Lower bounds from smaller clusters, for t d K⁻ K⁻ K⁻

Five point charges move in continuous three-dimensional space, with H = Σ pᵢ²/2mᵢ + Σᵢ<ⱼ qᵢqⱼ/rᵢⱼ and ħ = 1. Particles 1 to 5 are t, d, K⁻, K⁻, K⁻, with charges +1, +1, −1, −1, −1 and masses 26.58, 17.75, 4.672, 4.672, 4.672 in muon masses, so that energies are in muonic hartree. Only Coulomb forces act, and nothing decays. E is the bottom of the spectrum, at zero total momentum. No exclusion principle is imposed, as if identical particles were bosons or all had different internal states. Labels such as 13 name groups of particles. Bound E by splitting H.

Bounds are rounded outwards (lower ones down, upper ones up). Gaps, and percentages of them, come from the printed numbers.

If H is split into pieces, E is at least the sum of their ground energies. An attraction −g/r with kinetic energy νk²/2, where the momentum k is conjugate to the separation, has the ground energy −g²/(2ν). An isolated pair has ν = 1/mᵢ + 1/mⱼ:
attracting pairs | g | ν | energy alone
13, 14, 15 | 1 | 1/26.58 + 1/4.672 | −1.987
23, 24, 25 | 1 | 1/17.75 + 1/4.672 | −1.849

Drop the repulsions (12, 34, 35, 45) and divide each particle's kinetic energy equally among its attractions. Rounded down, the pairs get ν₁₃ = ν₁₄ = ν₁₅ = 0.1195; ν₂₃ = ν₂₄ = ν₂₅ = 0.1257, so E ≥ −½[3 × 1/0.1195 + 3 × 1/0.1257] ≥ −24.486. Tuning the shares was found to gain under 1%.

At zero total momentum p₁ can be eliminated, and any combination Σcₙpₙ with cⱼ − cᵢ = 1 (and c₁ = 0) is conjugate to the separation of i and j. A semidefinite program picks
k₁₃ = 0.287p₂ + p₃ + 0.171p₄ + 0.171p₅, ν₁₃ = 0.1621
k₁₄ = 0.287p₂ + 0.171p₃ + p₄ + 0.171p₅, ν₁₄ = 0.1621
k₁₅ = 0.287p₂ + 0.171p₃ + 0.171p₄ + p₅, ν₁₅ = 0.1621
k₂₃ = −0.328p₂ + 0.672p₃ − 0.109p₄ − 0.109p₅, ν₂₃ = 0.1669
k₂₄ = −0.328p₂ − 0.109p₃ + 0.672p₄ − 0.109p₅, ν₂₄ = 0.1669
k₂₅ = −0.328p₂ − 0.109p₃ − 0.109p₄ + 0.672p₅, ν₂₅ = 0.1669
To three decimals, Σνk² is 0.094p₂² + 0.251p₃² + 0.251p₄² + 0.251p₅² + 0.075p₂·p₃ + 0.075p₂·p₄ + 0.075p₂·p₅ + 0.075p₃·p₄ + 0.075p₃·p₅ + 0.075p₄·p₅, and twice the kinetic energy is 0.094p₂² + 0.252p₃² + 0.252p₄² + 0.252p₅² + 0.075p₂·p₃ + 0.075p₂·p₄ + 0.075p₂·p₅ + 0.075p₃·p₄ + 0.075p₃·p₅ + 0.075p₄·p₅. Unrounded, the latter minus the former is positive semidefinite. So E ≥ −½[3 × 1/0.1621 + 3 × 1/0.1669] ≥ −18.241.

A triple can also keep part of a repulsion. Each takes a positive part of the kinetic form, which fixes its three ν (rounded here, with their shares of the isolated values; the rest of each is spent in triples that lack that pair). Its energy is at least inf (hφ)/φ for its Hamiltonian h and any φ > 0 (Barta). Here log φ is a polynomial of 255 terms in compactified distances, and Bernstein expansions verify the infimum. With optimized shares:
134 (and likewise 135, 145): potential −0.365/r₁₃ − 0.365/r₁₄ + 0.47/r₃₄, with ν₁₃ = 0.06785 (27%), ν₁₄ = 0.06785 (27%), ν₃₄ = 0.00984 (2.3%). Its pair 13 alone would have −0.9818, and the triple is above −0.9831.
234 (and likewise 235, 245): potential −0.365/r₂₃ − 0.365/r₂₄ + 0.53/r₃₄, with ν₂₃ = 0.07145 (26%), ν₂₄ = 0.07145 (26%), ν₃₄ < 0.00001. Its pair 23 alone would have −0.9323, and the triple is above −0.9337.
123 (and likewise 124, 125): potential −0.27/r₁₃ − 0.27/r₂₃ + (1/3)/r₁₂, with ν₁₃ = 0.06733 (27%), ν₂₃ = 0.06733 (25%), ν₁₂ < 0.00001. Its pair 13 alone would have −0.5414, and the triple is above −0.5497.
So E ≥ −3 × 0.9831 − 3 × 0.9337 − 3 × 0.5497 ≥ −7.400.

From above, 300 correlated Gaussians give E ≤ −4.378, in ball arithmetic. Relative to that energy:
pieces | E ≥ | gap | seconds
pairs, equal shares | −24.486 | 459% | –
pairs, mixed momenta | −18.241 | 317% | 0.03
triples | −7.400 | 69% | 74
Thus −7.400 ≤ E ≤ −4.378, from the row for triples. Triples close 78% of the gap that pairs leave.

The rest is uncertified. The triples' own trial energies add up to −7.366, so up to about 1.1% of their gap comes from bounding them, and the rest from the splitting. With the repulsions dropped, the best triples would give about −17.4. In the Gaussian state the repulsion is 2.07 (12) and 4.62 (34, 35, 45), or 48% of the pairs' gap of 13.863. Each triple's mean in that state exceeds its bound. The last column is the loss, relative to |E|, of the best splitting without that triple and its copies.
triple | mean | excess, over all copies | loss without it
134 (×3) | −0.6305 | 1.0578 | 51%
234 (×3) | −0.4936 | 1.3203 | 51%
123 (×3) | −0.3355 | 0.6426 | 36%

The relaxations' optimal ⟨1/r⟩, beside the Gaussian state's:
pairs | coupling | pairs' optimum | triples' optimum | Gaussians
12 | +1 | dropped | 1.0 | 2.07
13, 14, 15 | −1 | 6.17 | 2.7 | 2.63
23, 24, 25 | −1 | 5.99 | 2.6 | 2.52
34, 35, 45 | +1 | dropped | under 0.01 | 1.54